Barta's bound for the XXZ model on a heptagonal prism

For 14 spins 1/2, H = Σ (−SᵢˣSⱼˣ − SᵢʸSⱼʸ + SᵢᶻSⱼᶻ) over 21 bonds: the path 1–2–…–7, the path 8–9–…–14, 1–7, 1–8, 2–9, 3–10, 4–11, 5–12, 6–13, 7–14, 8–14. Bound the lowest energy E with total Sᶻ = 0, and the step from E to the lowest energy with Sᶻ = 1.

Bounds are rounded outwards (lower ones down, upper ones up) unless marked “about”. Errors and the step's range come from the printed bounds.

Every exchange element is −1/2, though the graph has odd loops, so E ≥ min Hψ/ψ for any ψ > 0 on the 3432 configurations with 7 spins down. If a counts antiparallel bonds, ψ = 1 has Hψ/ψ = 5.25 − a. As a is at most 19 and averages 21×2×7×7/(14×13) = 147/13, −13.75 ≤ E ≤ −6.057.

Take ψ = tᵃ with t = 1.31. Exchanging an antiparallel bond's spins adds −½t^(the change in a) to the diagonal energy. The worst configuration at each a:
a | configurations | down spins of the worst | Hψ/ψ
19 | 14 | {2,4,6,7,8,10,12} | −4.25 − ½(2 + 4t⁻² + 13t⁻⁴) ≥ −8.623
17 | 28 | {1,2,4,6,8,10,12} | −3.25 − ½(2t² + 6t⁻² + 9t⁻⁴) ≥ −8.243
15 | 322 | {3,4,6,7,8,9,12} | −2.25 − ½(10 + 4t⁻² + t⁻⁴) ≥ −8.586
13 | 840 | {1,3,5,6,8,10,12} | −1.25 − ½(2t² + 11) ≥ −8.467
11 | 1330 | {3…9} | −0.25 − ½(3t⁴ + 8) ≥ −8.668
9 | 728 | {1,2,4,5,8,9,12} | 0.75 − ½(4t⁴ + 2t² + 3) ≥ −8.357
7 | 142 | {1…7} | 1.75 − ½(7t⁴) ≥ −8.558
5 | 28 | {1,2,3,4,8,9,10} | 2.75 − ½(2t⁴ + 2t² + 1) ≥ −2.412
So E ≥ −8.668. Raising t worsens the row a = 11, and lowering it a = 19. Numerically, those values of a hold 7.6% and 27% of the true state's weight.

For comparison, H is half the sum of the stars of 3 bonds around every site, with the minima −(3 + 2)/4, so E ≥ ½(−14×1.25) = −8.75.

The eigenvector certifies −8.10914 ≤ E ≤ −8.10913. Barta's and Rayleigh's bounds, each optimized, with parameters counted after symmetry and errors relative to that upper end:
  tᵃ (1 parameter): −8.641 (6.6%) and −7.858 (3.1%)
  a factor per bond (2 parameters): −8.589 (5.9%) and −7.859 (3.1%)
  + pairs at distance 2 (4 parameters): −8.573 (5.7%) and −7.990 (1.5%)
  + all pairs (6 parameters): −8.430 (4.0%) and −8.039 (0.86%)
Rayleigh's best t is about 1.416, and at its unrounded value Barta's bound is about −12.3.

With 6 spins down, such functions give [−7.933, −7.537]. So by them alone the step lies between −7.933 + 8.039 = 0.106 and −7.537 + 8.43 = 0.893. That sector's eigenvector certifies [−7.57307, −7.57306], and the two eigenvectors narrow the difference to [0.53606, 0.53608].